Bounds on the torsion barrier of HBSH

HBSH is a chain H–B–S–H′ with dihedral angle τ (0° is cis), with z pointing from B to S and H in the yz plane on the +y side. The geometries, and the symmetries whose lowest states are wanted, are (each labelled in its own group):
τ | B–H | B–S | S–H′ | ∠HBS | ∠H′SB | state | configuration
0° | 1.20 Å | 1.75 Å | 1.37 Å | 133° | 102° | ²A′ in Cs | 8a′² 9a′² 2a″² 10a′¹
90° | 1.21 Å | 1.83 Å | 1.36 Å | 126° | 89° | ²A in C₁ | 9a² 10a² 11a² 12a¹
180° | 1.20 Å | 1.76 Å | 1.36 Å | 124° | 100° | ²A′ in Cs | 8a′² 9a′² 2a″² 10a′¹

At each geometry Ĥ is the Coulomb Hamiltonian of 7 electrons (16 more are frozen) in 8 orbitals: the highest occupied orbitals of restricted Hartree–Fock in cc-pVTZ, and the virtual combinations that complete the STO-3G space by largest overlap. Its rounded integrals define a finite-basis problem, not the continuum one. Bound the energy differences, in mEh, from k Lanczos steps on each Hartree–Fock (HF) determinant. Bounds are rounded outwards. Widths are taken from the printed bounds; other table entries, intermediate steps and diagnostics use unrounded values.

As exceptions, Ritz differences, bounds on differences and percentages based on them come from bounds that are already rounded. The percentage after “at least” is rounded down.

Count each spectrum from its own HF energy (−423.360 Eh at 180°), so that the first Lanczos element is a₁ = 0. Later diagonal elements are a_k, and off-diagonal ones b_k. β is the second level rounded down, proved by an untimed Cholesky factorization of the whole matrix with its lowest state lifted. Percentages are the largest uncertified weights of excitations.
τ | HF energy | states | second level | β | largest part of b₁² | b₁ | a₂ | b₂
0° | 1.92639 | 1204 | 87% 9a′ → 10a′ | 257 | 15% 8a′² → 11a′² | 193.06 | 1505.50 | 489.47
90° | 25.98436 | 2352 | 93% 12a → 13a | 69 | 24% 9a² → 14a² | 178.10 | 1432.15 | 410.43
180° | 0 | 1204 | 54% 9a′ → 10a′ | 258 | 16% 8a′² → 11a′² | 186.92 | 1467.16 | 477.89

The lowest Ritz value U is an upper bound, and Temple's U − σ²/(β − U) a lower one. Lehmann's, the best from the same moments, is the lowest level after adding the diagonal element that makes β an eigenvalue. Take k = 2. At 180°, U = 1467.16/2 − √(1467.16²/4 + 186.92²) ≈ −23.44, with the residual σ = 477.89×23.44/√(186.92² + 23.44²) = 59.46, so Temple gives −23.44 − 59.46²/281.44 ≈ −36.1. Lehmann's extra element is 258 + 477.89²/(1467.16 − 258 + 186.92²/258) = 427.9, which gives −34.7. At 90°, U = 1432.15/2 − √(1432.15²/4 + 178.10²) ≈ −21.82, with the residual σ = 410.43×21.82/√(178.10² + 21.82²) = 49.91, so Temple gives −21.82 − 49.91²/90.82 ≈ −49.3. Lehmann's extra element is 69 + 410.43²/(1432.15 − 69 + 178.10²/69) = 161.4, which gives −47.3.

To enclose the difference between 90° and 180° (uncertified, 29.04), start from that of the HF energies, add a bound on the first one's correlation energy, and subtract the opposite bound on the second's. The correlation energies shown use Lehmann's bound:
k | ms | correlation, 180° | correlation, 90° | Ritz difference (no bound) | Temple | Lehmann | width/difference
1 | 8 | [−135.5, 0] | [−459.7, 0] | 26.0 | [−433.8, 161.5] | [−433.8, 161.5] | 20
2 | 15 | [−34.7, −23.4] | [−47.3, −21.8] | 27.6 | [0.0, 40.3] | [2.0, 38.9] | 1.3
3 | 24 | [−28.5, −25.4] | [−28.9, −23.1] | 28.28 | [20.6, 32.9] | [22.4, 31.4] | 0.31
4 | 32 | [−27.4, −26.1] | [−25.7, −23.4] | 28.68 | [24.7, 31.3] | [26.3, 30.0] | 0.13
6 | 48 | [−26.97, −26.70] | [−24.32, −23.70] | 28.98 | [27.46, 30.03] | [28.36, 29.26] | 0.031
8 | 65 | [−26.899, −26.854] | [−23.97, −23.78] | 29.06 | [28.578, 29.196] | [28.868, 29.104] | 0.0081
10 | 83 | [−26.885, −26.876] | [−23.867, −23.814] | 29.05 | [28.926, 29.070] | [28.993, 29.056] | 0.0022

Against the uncertified −26.88 and −23.82, the printed upper bounds at k = 4 are off by 0.78 and 0.42, which cancel to 0.36 in their difference. In the enclosure they add, along with Lehmann's 0.52 and 1.88, to 3.6 before its own rounding. The first row to prove that 90° lies above 180° is k = 2. Correlation within this space raises the difference by at least 11%.

τ | largest weights (uncertified) | correlation, k = 10 | above 180° | kJ/mol | CCSD(T), kJ/mol
0° | 97% ROHF | [−27.720, −27.711] | [1.082, 1.101] | [2.84, 2.90] | 5.3
90° | 98% ROHF | [−23.867, −23.814] | [28.993, 29.056] | [76.12, 76.29] | 73.1
180° | 97% ROHF | [−26.885, −26.876] | 0 | 0 | 0

No other symmetry of the same spin in this space falls below these bounds. So in this model any path from 180° through the 90° geometry climbs at least 76.12 kJ/mol; other paths are not bounded. The last column, uncertified, correlates the valence electrons in all of cc-pVTZ. It puts 90° 4.1% below the middle of its interval.